Moment hierarchy for the spin-1 Heisenberg model on the bilayer square lattice, J = (1, 1)

Spins 1 sit on the infinite bilayer square lattice. Its 2D cell has two sites (A1, A2), and A1(1,0) is A1 shifted by (1,0) cells. Each cell's five bonds form two symmetry classes:
class 1, J₁ = 1: A1–A1(1,0), A1–A1(0,1), A2–A2(1,0), A2–A2(0,1) (in a layer, making separate nets)
class 2, J₂ = 1: A1–A2 (rungs, making dimers)
H = Σ J Sᵢ·Sⱼ counts each bond once, with ħ = 1. Bound the ground-state energy per site, e.

Bounds and proved ranges are rounded outwards (lower ends down, upper ends up), and a tiny safety margin can shift even round values. Gaps and percentages come from the printed numbers.

Let c₁, c₂ be the means of ⟨S·S⟩ over each class. Then e = 2c₁ + 0.5 c₂. Squares give a first bound. Their four-spin terms cancel by S×S = iS, and an unbonded pair is given its extreme S·S.
Let S be A1's spin, and L₁ the sum over A1(1,0), A1(−1,0), A1(0,1), A1(0,−1) and L₂ the spin of A2. For U = −6S − L₁ − L₂ + iS×(L₁ + L₂) and V = 6 + S·(L₁ + L₂),
  0 ≤ U†·U + V² = 108 + 33S·L₁ + 33S·L₂ + 3L₁² + 6L₁·L₂ + 3L₂².
On average S·L₁ = 4c₁, S·L₂ = c₂, L₁² ≤ 20, L₁·L₂ ≤ 4 and L₂² = 2, so 132c₁ + 33c₂ ≥ −198.
Multiplying by 1/66 gives e ≥ −3.0000.

Any state bounds e from above. These repeat a unit along the given cell vectors, perhaps with commuting or disjoint gates on top, so that interval arithmetic can evaluate them on the infinite lattice.
optimized unit | repeated by | e ≤
four unentangled spins | (1,1) (1,−1) | −2.5 + 10⁻⁶
four spins with 10 commuting gates exp(−iθSᶻSᶻ), one a bond, in local axes | (1,1) (1,−1) | −2.7620
one 8-site cluster | (2,0) (0,2) | −2.6750
two 10-site clusters joined by four 3-site and four 2-site gates | (3,−1) (1,3) | −2.7496

The matrix ⟨P†Q⟩ over any list of operators is positive semidefinite in every state. A ground state averaged over symmetries keeps its energy, so entries can be equated under translations and 16 point operations, and many vanish or coincide by spin symmetries and time reversal. Optimizing over the remaining entries, or moments, is a semidefinite program, whose dual certificate is verified in interval arithmetic. The list is centred on A1, with 1 included, and reach is the sum of an operator's sites' distances from the centre, in bonds. For example, with A1, A1(1,0), A2 as sites 0 to 2, the matrix's real part, summed over components, includes
P \ Q | S₀ | S₁ | S₂ | iS₀×S₁ | iS₀×S₂
S₀ | 2 | c₁ | c₂ | −c₁ | −c₂
S₁ | c₁ | 2 | ⟨S₁·S₂⟩ | c₁ | 0
S₂ | c₂ | ⟨S₁·S₂⟩ | 2 | 0 | c₂
iS₀×S₁ | −c₁ | c₁ | 0 | 4 − c₁ − ⟨(S₀·S₁)²⟩ | 2⟨S₁·S₂⟩ − Re⟨(S₀·S₁)(S₀·S₂)⟩
iS₀×S₂ | −c₂ | 0 | c₂ | 2⟨S₁·S₂⟩ − Re⟨(S₀·S₁)(S₀·S₂)⟩ | 4 − c₂ − ⟨(S₀·S₂)²⟩

rung | operators added (how many) | moments | e ≥ | relative gap to −2.7620 | uncertified c₁, c₂ | seconds
1 | Sᵢ to reach 1 (6) | 5 | −5.0001 | 81% | −2.00, −2.00 | <0.1
2 | Sᵢ to reach 5 (102) | 65 | −5.0001 | 81% | −2.00, −2.00 | <0.1
3 | Sᵢ·Sⱼ on bonds to reach 7 (125) | 199 | −5.0001 | 81% | −2.00, −2.00 | 0.2
4 | Sᵢ×Sⱼ on bonds to reach 5 (65) | 331 | −2.9127 | 5.5% | −1.16, −1.17 | 0.5
5 | rank-2 SᵢSⱼ on bonds to reach 5 (65) | 331 | −2.9125 | 5.4% | −1.16, −1.17 | 0.7
6 | products of spins two steps apart to reach 2 (66) | 688 | −2.8566 | 3.4% | −1.14, −1.15 | 1
7 | three-spin products to reach 3 (120) | 1385 | −2.8439 | 3.0% | −1.13, −1.15 | 4
8 | Sᵢ to reach 7 (198); Sᵢ·Sⱼ on bonds to reach 11 (305); Sᵢ×Sⱼ on bonds to reach 7 (125); rank-2 SᵢSⱼ on bonds to reach 13 (425); products of spins two steps apart to reach 4 (276) | 4593 | −2.8368 | 2.7% | −1.13, −1.15 | 100
Rank 2 is the symmetric traceless part of the tensor product, and pairs two steps apart get all three products. Three-spin products live on connected triples, as Sᵢ(Sⱼ·Sₖ) and Sᵢ·(Sⱼ×Sₖ). The levels of a two-arm star require c₁ + c₂ ≥ −3, but rungs 1, 2 and 3 have −4.00, −4.00 and −4.00. Rung 4 has −2.33.

Starting from rung 7's −2.8439, each group of operators is either dropped or extended by one shell, and the extensions' gains were used to choose rung 8:
operators | e ≥ if dropped | next reach (how many) | moments | e ≥ if extended
Sᵢ | −2.9179 | 6 (146) | 1610 | −2.8421
Sᵢ·Sⱼ on bonds | −2.8500 | 9 (205) | 1544 | −2.8439
Sᵢ×Sⱼ on bonds | −2.8904 | 7 (125) | 1632 | −2.8406
rank-2 SᵢSⱼ on bonds | −2.8439 | 7 (125) | 1632 | −2.8439
products of spins two steps apart | −2.8540 | 4 (276) | 1984 | −2.8414
three-spin products | −2.8566 | 4 (152) | 1646 | −2.8436
Dropping Sᵢ costs most, 0.074 or 90% of that rung's gap. Of the extensions that were run, that of Sᵢ×Sⱼ on bonds gains most, 0.0033 or 4.0% of that rung's gap.

Rung 8 raises the −3.0000 worked out above to −2.8368, with a separate certificate that isn't printed. So −2.8368 ≤ e ≤ −2.7620, which is 0.2620 to 0.3368 below the unentangled state's −2.5. Quantum Monte Carlo on 968 sites at temperature 1/20 gives an uncertified −2.8144 ± 0.0005, 30% of the way from the lower bound to the upper. Minimizing and maximizing a mean under rung 7 and e ≤ −2.7620 bounds it too.
symmetry-averaged mean | rung 8, uncertified | best trial state | proved range
c₁ | −1.132 | −1.105 | −1.177 to −1.029
c₂ | −1.147 | −1.105 | −1.408 to −0.818
S·S on A1–A1(1,1) (2 steps) | 0.913 | not run | 0.748 to 0.988
S·S on A1–A2(1,0) (2 steps) | 0.920 | not run | 0.711 to 0.990
S·S on A1–A2(1,1) (3 steps) | −0.894 | not run | −1.069 to −0.626
S·S on A1–A1(2,1) (3 steps) | −0.867 | not run | −1.032 to −0.578
S·S on A1–A2(2,1) (4 steps) | 0.855 | not run | not run

At other values of J₂, rung 7 and a state with commuting gates, its repeating unit and angles chosen afresh for each row, give these bounds, beside the rung's uncertified means:
J₂ | e ≥ | e ≤ | relative gap | c₁ | c₂ | S·S on A1–A1(1,1)
0.25 | −2.4567 | −2.3779 | 3.3% | −1.17 | −0.88 | 0.92
0.5 | −2.5745 | −2.4988 | 3.0% | −1.16 | −1.00 | 0.92
0.75 | −2.7045 | −2.6271 | 2.9% | −1.15 | −1.08 | 0.92
1.25 | −2.9912 | −2.9031 | 3.0% | −1.12 | −1.21 | 0.91
1.5 | −3.1455 | −3.0498 | 3.1% | −1.10 | −1.26 | 0.89
2 | −3.4718 | −3.3578 | 3.4% | −1.06 | −1.35 | 0.87